An electron in a hexagonal nanocrystal with 14 facets

In nm, the crystal is cut out by z ≥ −6, z ≤ 4, x − z ≤ 7 and x + 2z ≤ 13, with their images under rotations by 60° about z. Bound the lowest eigenvalue λ of the continuum −∇² with hard walls, and the confinement energy 38.1λ/m meV for an effective mass of m = 0.1 electron masses.

Bounds are rounded outwards (lower ones down, upper ones up). Gaps, percentages and energies in meV come from the printed bounds.

facet | copies | corners | area | distance from (0, 0, 0) | copies×area/distance
z = −6 | 1 | (−1, −√3/3, −6), (0, −2√3/3, −6), (1, −√3/3, −6), (1, √3/3, −6), (0, 2√3/3, −6), (−1, √3/3, −6) | 2√3 | 6 | √3/3
z = 4 | 1 | (−5, −5√3/3, 4), (0, −10√3/3, 4), (5, −5√3/3, 4), (5, 5√3/3, 4), (0, 10√3/3, 4), (−5, 5√3/3, 4) | 50√3 | 4 | 25√3/2
x − z = 7 | 6 | (1, −√3/3, −6), (1, √3/3, −6), (9, 3√3, 2), (9, −3√3, 2) | 80√6/3 | 7√2/2 | 320√3/7
x + 2z = 13 | 6 | (5, −5√3/3, 4), (9, −3√3, 2), (9, 3√3, 2), (5, 5√3/3, 4) | 28√15/3 | 13√5/5 | 280√3/13

The volume is 4√3 + 200√3/3 + 1120√3/3 + 728√3/3 = 2060√3/3, and a ball of that volume has a lower level (Faber–Krahn), so λ ≥ 0.2284. A trial state that is constant on scaled copies of the surface gives λ ≤ π²Σ(area/distance)/(3×volume) ≈ π²×138.713/(3×1189.34), at most 0.3837.

The section at height z has the area S = 98√3 + 28√3 z + 2√3 z² for −6 ≤ z ≤ 2 and 338√3 − 104√3 z + 8√3 z² for 2 ≤ z ≤ 4. By Faber–Krahn in the plane it costs at least V = (2.4048255…)²π/S, so the lowest level of −f″ + Vf is a lower bound. With each slab's least V, integrate −f″ + Vf = 0.247f downwards from f(4) = 0:

down to z | largest S | V ≥ | −f′/f
3.5 | 124.7 | 0.145 | 1.98
3 | 169.7 | 0.107 | 0.955
2.5 | 221.7 | 0.0819 | 0.587
2 | 280.6 | 0.0647 | 0.381
1.5 | 280.6 | 0.0647 | 0.242
1 | 250.3 | 0.0725 | 0.136
0.5 | 221.7 | 0.0819 | 0.049
0 | 194.9 | 0.0932 | −0.028
−0.5 | 169.7 | 0.107 | −0.100
−1 | 146.4 | 0.124 | −0.171
−1.5 | 124.7 | 0.145 | −0.244
−2 | 104.8 | 0.173 | −0.320
−2.5 | 86.60 | 0.209 | −0.404
−3 | 70.148 | 0.259 | −0.498
−3.5 | 55.43 | 0.327 | −0.609
−4 | 42.44 | 0.428 | −0.743
−4.5 | 31.18 | 0.582 | −0.909
−5 | 21.65 | 0.839 | −1.11
−5.5 | 13.86 | 1.31 | −1.26
−6 | 7.794 | 2.33 | −0.791

With no node, λ ≥ 0.247. Among states even under x → −x and y → −y, Liu's Crouzeix–Raviart bound (10579 faces) puts the first two levels above 0.271 and 0.555. Given the second, Lehmann–Goerisch turns each Ritz upper bound into a lower one, here with polynomials on 73 tetrahedra:

degree | functions | lower | upper | gap/upper | time
2 | 82 | 0.291 | 0.306 | 4.9% | 20 ms
3 | 292 | 0.29816 | 0.29890 | 0.25% | 50 ms
4 | 712 | 0.29849 | 0.29865 | 0.054% | 0.1 s
6 | 2474 | 0.298568 | 0.298592 | 0.0080% | 0.5 s

With 0.298568 ≤ λ ≤ 0.298592, the energy is 113.754 to 113.764 meV, of which Faber–Krahn proves 76% and the slices 83%. The lowest level that is odd under x → −x lies in [0.50986, 0.51022], by the same method, so it is 80.49 to 80.64 meV higher.